Partition function of an Ising spin glass on a random cubic graph

Spins σ = ±1 on sites a to n have H = −ΣJσσ′ over 21 bonds.
J = 1: ah, bj, ce, gn, jl
J = −1: af, am, bf, bl, cd, cn, df, gh, gi, km, kn
J = 3: dj, eh, el, ik, im
Bound ln Z at kT = 2.

Bounds are rounded outwards (lower ones down, upper ones up), and the gaps between them come from the printed numbers.

As a trial state, keep only the tree af, ah, bj, cn, df, dj, eh, el, gh, gn, ik, im, kn. Correlations multiply along it, with t₁ = tanh(1/2) = 0.4621 and t₃ = tanh(3/2) = 0.9051, so the other bonds' J⟨σσ⟩ are: am via hgnki, −t₁⁴t₃²; bf via jd, t₁²t₃; bl via jdfahe, −t₁⁴t₃³; cd via nghaf, −t₁⁶; ce via ngh, t₁³t₃; gi via nk, t₁²t₃; jl via dfahe, t₁³t₃³; km via i, −t₃². Gibbs–Bogoliubov adds (−t₃² + 2t₁²t₃ + t₁³t₃ − t₁⁶ − t₁⁴t₃² + t₁³t₃³ − t₁⁴t₃³)/T to 14 ln 2 + 8 ln cosh(1/2) + 5 ln cosh(3/2), so ln Z ≥ 14.766. Retuning the tree's correlations gives 14.901, with gn moving most, to 0.69.

If a random tree contains each bond with probability ρ, then H is the mean of tree models with couplings J/ρ, and convexity bounds ln Z from above. With the two trees
am, bf, cd, cn, df, dj, eh, el, gi, ik, im, jl, kn
af, ah, bj, bl, ce, dj, eh, el, gh, gi, gn, ik, km
equally likely, ln Z ≤ 14 ln 2 + (15/2) ln cosh(1) + 4 ln cosh(3/2) + ln cosh(1/2) + (1/2) ln cosh(3) ≤ 17.654. Weighting all spanning trees by Π|J| makes ρ = |J| times the effective resistance: it runs from about 0.36 on km to about 0.84 on eh. The unrounded values give 17.737.

Any n sites can hold Σρ ≤ n − 1, and within that limit the best ρ evens out |J|/ρ. Taking the densest part each time, and then contracting it, gives ik, im, km, with Σ|J| = 7 for two tree bonds; then eh, el, with Σ|J| = 6 for two tree bonds; then dj, with Σ|J| = 3 for one tree bond; then the rest, with Σ|J| = 15 for eight tree bonds. So ln Z ≤ 14 ln 2 + 2 ln cosh(7/4) + 3 ln cosh(3/2) + 8 ln cosh(15/16) ≤ 17.540, whatever the signs.

Splitting Z by the relative signs of some spins merges them into one, which feels the sum of their fields. Each line bounds one branch's ln Z with its own best ρ, after any constant ΣJσσ′/T among the merged spins.
k = m: field −a + 6i − n; −1/2 + 13 ln 2 + ln cosh(3) + 3 ln cosh(3/2) + 8 ln cosh(15/16) ≤ 16.4828
k = −m: field a − n; 1/2 + 13 ln 2 + 3 ln cosh(3/2) + 5 ln cosh(9/10) + 3 ln cosh(5/6) + ln cosh(1/2) ≤ 14.9361
k = m = g: field −a − h + 5i; −1/2 + 12 ln 2 + ln cosh(5/2) + 3 ln cosh(3/2) + 6 ln cosh(11/12) + ln cosh(1/2) ≤ 14.5488
k = m = −g: field −a + h + 7i − 2n; −1/2 + 12 ln 2 + ln cosh(7/2) + 3 ln cosh(3/2) + 7 ln cosh(1) ≤ 16.2284
k = −m = g: field a − h − i; 1/2 + 12 ln 2 + 3 ln cosh(3/2) + 6 ln cosh(11/12) + 2 ln cosh(1/2) ≤ 13.8554
k = −m = −g: field a + h + i − 2n; 1/2 + 12 ln 2 + 3 ln cosh(3/2) + 7 ln cosh(1) + ln cosh(1/2) ≤ 14.5407
The table sums Z over these branches and those of further splits, giving each its own retuned tree for the lower bound. The spins are picked greedily for the upper bound, in an untimed search. Gaps are relative to ln Z − 14 ln 2, which by enumeration is 5.679.
spins merged | ln Z ≥ | ln Z ≤ | gap | time
km | 14.930 | 16.676 | 31% | 0.2 s
kmg | 15.057 | 16.610 | 27% | 0.2 s
kmga | 15.164 | 16.291 | 20% | 0.4 s
kmgai | 15.156 | 16.291 | 20% | 0.8 s
kmgain | 15.155 | 16.353 | 21% | 1 s
kmgaind | 15.297 | 16.141 | 15% | 2 s
kmgaindj | 15.309 | 16.141 | 15% | 4 s

Of two rings of 3 bonds, all are frustrated; of two rings of 4 bonds, none is frustrated. Enumeration gives the levels −25 (×2), −23 (×6), −21 (×26), −19 (×74), … and ln Z = 15.383. Bethe's choice ρ = 1 gives 15.903. At other temperatures, without branching, ln Z is bounded as follows.
T | tree ≥ | exact | reweighted ≤
8 | 10.09 | 10.16 | 10.32
4 | 11.17 | 11.38 | 12.02
1 | 26.07 | 26.26 | 31.89
1/2 | 50.73 | 50.75 | 62.70